Frustrating spins 1 on a pair of butterflies linked at the bodies

All 8 sites have spin s = 1. H = Σ J Sᵢ·Sⱼ over 12 bonds:
J = 2 on 1–3, 1–4, 1–5, 2–3, 2–4, 5–7, 5–8
J = 1 on 5–6
J = x on 1–2, 2–6, 6–7, 6–8
As x rises from 0, bound the first point x* at which the ground state's total spin changes.

Bounds are rounded outwards (lower ones down, upper ones up), and the intercepts and slopes of the states' lines are rounded up. Percentages come from the printed bounds.

Write H = A + xB. For x ≤ 0, Lieb–Mattis applies to the sublattices {1,2,6,7,8} and {3,4,5}, of spins 5×1 = 5 and 3×1 = 3, so S = 2. Let E be the lowest energy with S = 2, and F that of the other 8 sectors. Certified diagonalization (<0.1 s) gives, at x = 0:
S | multiplets | energy ≥ | slope ⟨B⟩ ≤
0 | 91 | −18.094 | −2.554
1 | 232 | −18.824 | −0.153
2 | 280 | −19.865 | 3.432
3 | 238 | −18.170 | 3.222
4 | 154 | −14.763 | 3.355
5 | 76 | −9.620 | 3.578
The 3 sectors left out have energy ≥ −3.009.

Split B into solvable pieces, with S(…) summing spins:
  S₆·S(2,7,8) ≥ −1×(3 + 1) = −4
  S₁·S₂ ≥ −1×(1 + 1) = −2
So B ≥ −4 − 2 = −6. By Weyl, F ≥ −18.824 − 6x while E's state at x = 0 gives E ≤ −19.864 + 3.432x, so x* ≥ 1.04/9.432 ≥ 0.110.

E and F are concave, so they lie above their chords and below their states' lines ⟨A⟩ + x⟨B⟩. The spin holds while one of E's lines is under F's chords, and has changed once one of F's lines is under E's chords. A coarse scan first finds the spin changed at x = 0.5, so start there.
x = 0.5: E ≥ −18.397 with line −19.343 + 1.895x, and F ≥ −19.431 (S = 0) with line −18.047 − 2.765x.
  −19.864 + 3.432x minus F's chord is −1.04 at 0 and 1.283 at 0.5, so x* ≥ 0.5×1.04/2.323 ≥ 0.223.
  −18.047 − 2.765x minus E's chord is 1.818 at 0 and −1.0325 at 0.5, so x* ≤ 0.5×1.818/2.8505 ≤ 0.319.
x = 0.25: E ≥ −19.046 with line −19.811 + 3.068x, and F ≥ −18.904 (S = 1) with line −18.773 − 0.516x.
  [0, 0.25] is safe: at worst, at 0.25, −19.044 < −18.904.
  −19.811 + 3.068x minus F's chord is −0.14 at 0.25 and 1.154 at 0.5, so x* ≥ 0.25 + 0.25×0.14/1.294 ≥ 0.277.
  −18.773 − 0.516x minus E's chord is 0.144 at 0.25 and −0.634 at 0.5, so x* ≤ 0.25 + 0.25×0.144/0.778 ≤ 0.297.
x = 0.31: E ≥ −18.8659 with line −19.7652 + 2.9015x, and F ≥ −18.9377 (S = 1) with line −18.7397 − 0.6384x.
  −19.7652 + 2.9015x minus F's chord is −0.135825 at 0.25 and 0.071965 at 0.31, so x* ≥ 0.25 + 0.06×0.135825/0.20779 ≥ 0.2892.
  −18.7397 − 0.6384x minus E's chord is 0.1467 at 0.25 and −0.071704 at 0.31, so x* ≤ 0.25 + 0.06×0.1467/0.218404 ≤ 0.2904.
x = 0.29: E ≥ −18.9245 with line −19.7835 + 2.9624x, and F ≥ −18.9253 (S = 1) with line −18.7524 − 0.5959x.
  −19.7835 + 2.9624x minus F's chord is −0.1389 at 0.25 and 0.000896 at 0.29, so x* ≥ 0.25 + 0.04×0.1389/0.139796 ≥ 0.2897.
  −18.7524 − 0.5959x minus E's chord is 0.144625 at 0.25 and −0.000711 at 0.29, so x* ≤ 0.25 + 0.04×0.144625/0.145336 ≤ 0.2899.

So 0.2897 ≤ x* ≤ 0.2899. The width is 0.069% of the lower end, and Weyl's bound reached 38% of that end. To first order in x, S = 1 would cross at (−18.824 + 19.865)/(3.432 + 0.153) ≈ 0.290. Classical spins start to cant near 0.269. Further diagonalization finds a ground state with S = 1 at x = 0.291; S = 0 at x = 0.5, 1, 1.5, 2 and 3; S = 1 at x = 5; S = 2 at x = 10.